The saturation field of the Kondo lattice model on the anisotropic triangular lattice

Spin-½ electrons move on an infinite two-dimensional lattice. Each site i also has a localized spin ½, labelled i′. The bond vectors, in the lattice basis, are of two types:
  α (sides): (1,0), (0,1), with t = 1
  β (one diagonal): (1,1), with t = 0.5
Each site has six bonds.

  H = −Σ_bonds t T_ij + Σ_sites J_K S_i·S_i′,

with T_ij = Σ_σ (c†_iσ c_jσ + h.c.), n_i = n_i↑ + n_i↓ and S_i the spin at i. Here J_K = 3. There is n = 1 electron per site. A field adds −ω times the total Sᶻ. What is the least ω = ω_c at which the state with all spins up is a ground state?

Bounds are rounded outwards (lower ones down, upper ones up), and Lanczos's values of Δ up. Percentages come from the printed bounds.

A lower bound on ω_c. The polarized state cannot hop, and is an eigenstate of H with energy 0.75 per site. If one flipped spin changes H by Δ, a dilute gas of them wins for ω < −Δ. Apply 4 S⁻_i − S⁻_i′, summed over the cells R with phase exp(ik·R) at k = (π, π). Lanczos's recursion from this state has the diagonal elements −75/34, ≈−0.83364, ≈−2.1346, ≈−0.89402, ≈−2.0794 and squared couplings 19433/1156, ≈18.883, ≈16.078, ≈16.267. Numbers marked ≈ are rounded from exact fractions, which the later steps use. Two vectors give Δ ≤ −5.6768, and further ones −7.5126, −8.3065 and −8.7067.
A larger basis has every configuration, up to translation, that H reaches in a few steps from a flip within one site. With 128 of them, the lowest Δ is about −3.000 at k = (0, 0), −5.611 at (0, π/2), −7.299 at (0, π), −8.190 at (2π/3, −2π/3), −8.861 at (2π/3, 2π/3), −8.584 at (π, π/2) and −9.222 at (π, π). At k = (π, π) the proved bounds are:
steps | configurations | ω_c is at least
1 | 8 | 6.5542
2 | 20 | 8.0659
3 | 38 | 8.6696
4 | 62 | 8.9617
6 | 128 | 9.2224
9 | 272 | 9.3632
12 | 470 | 9.4189
The flip can also fall apart. A hole at k = (π, π) changes H by at most −3.7500, and a distant down electron at k = (0, 0) by at most −5.7500, so ω_c ≥ 9.5, which is better.

An upper bound. Spread the terms of one cell of H − ωSᶻ − μ Σ n_i over equivalent places in a cluster operator h, or in several (I, II, …). The whole is then a positive sum of symmetric copies of these, so if all spins up is lowest in each, it is an exact ground state. The table has the least ω for which this was proved, with each type of term's total shared equally and with the shares optimized. In equal sharing, each of several clusters counts once for every symmetric copy that it has per cell. Sites are named by position, so 10 is the site at (1,0).
row | sites | bonds | equal weights | optimized | excess over 9.5 | seconds
(a) | 00 01; 00 11 | 1α; 1β | 13.594 | 11.612 | 22% | 0.1
(b) | 00 01 11 | 2α 1β | 10.213 | 9.595 | 1.0% | 0.2
(c) | 00 01 10 11 | 4α 1β | 9.812 | 9.572 | 0.76% | 0.5

Row (a), with sites numbered from 1 as listed, has bonds α 12 in I and β 12 in II. At ω = 11.62 and μ = 0, take
  h on I = −2 T_12 + 1.985(S_1·S_1′ + S_2·S_2′)/2 − 9.072(Sᶻ_1 + Sᶻ_2)/2 − 7.671(Sᶻ_1′ + Sᶻ_2′)/2.
  h on II = −0.5 T_12 + 1.015(S_1·S_1′ + S_2·S_2′)/2 − 2.548(Sᶻ_1 + Sᶻ_2)/2 − 3.949(Sᶻ_1′ + Sᶻ_2′)/2.
All spins up has −7.87525 and −2.99475. With Sᶻ lower by ½, 1, 3/2, … the lowest levels exceed that by about 0.02, 0.003, 3.38, 3.75, 7.05, 7.68, 12.23, 16.74 on I; 0.01, 0.001, 0.97, 1.73, 3.05, 3.88, 5.23, 6.50 on II. So ω_c ≤ 11.62. The table's 11.612 has a separate certificate, not shown, with less rounded coefficients.

Row (b) has bonds α 12 23, β 13. At ω = 9.6 and μ = −0.955, take
  h = −2(T_12 + T_23)/2 − 0.5 T_13 + 1.349(S_1·S_1′ + S_3·S_3′)/2 + 1.651 S_2·S_2′ + 0.97(n_1 + n_3)/2 − 0.015 n_2 − 4.701(Sᶻ_1 + Sᶻ_3)/2 − 4.899 Sᶻ_2 − 4.336(Sᶻ_1′ + Sᶻ_3′)/2 − 5.264 Sᶻ_2′.
All spins up has −7.895. The levels exceed that by about 0.002, 0.002, 0.004, 1.63, 2.21, 3.93, 4.45, 6.79, 9.20, 11.54, 15.48, 19.20. So ω_c ≤ 9.6. The table's 9.595 has a separate certificate.

Row (c) is best, and equal weights reach only 9.812. Result: 9.5 ≤ ω_c ≤ 9.572. So no larger complex can lie more than 0.072 per flip below the best of the trial states. The upper bound comes from row (c), by a separate certificate that is not shown.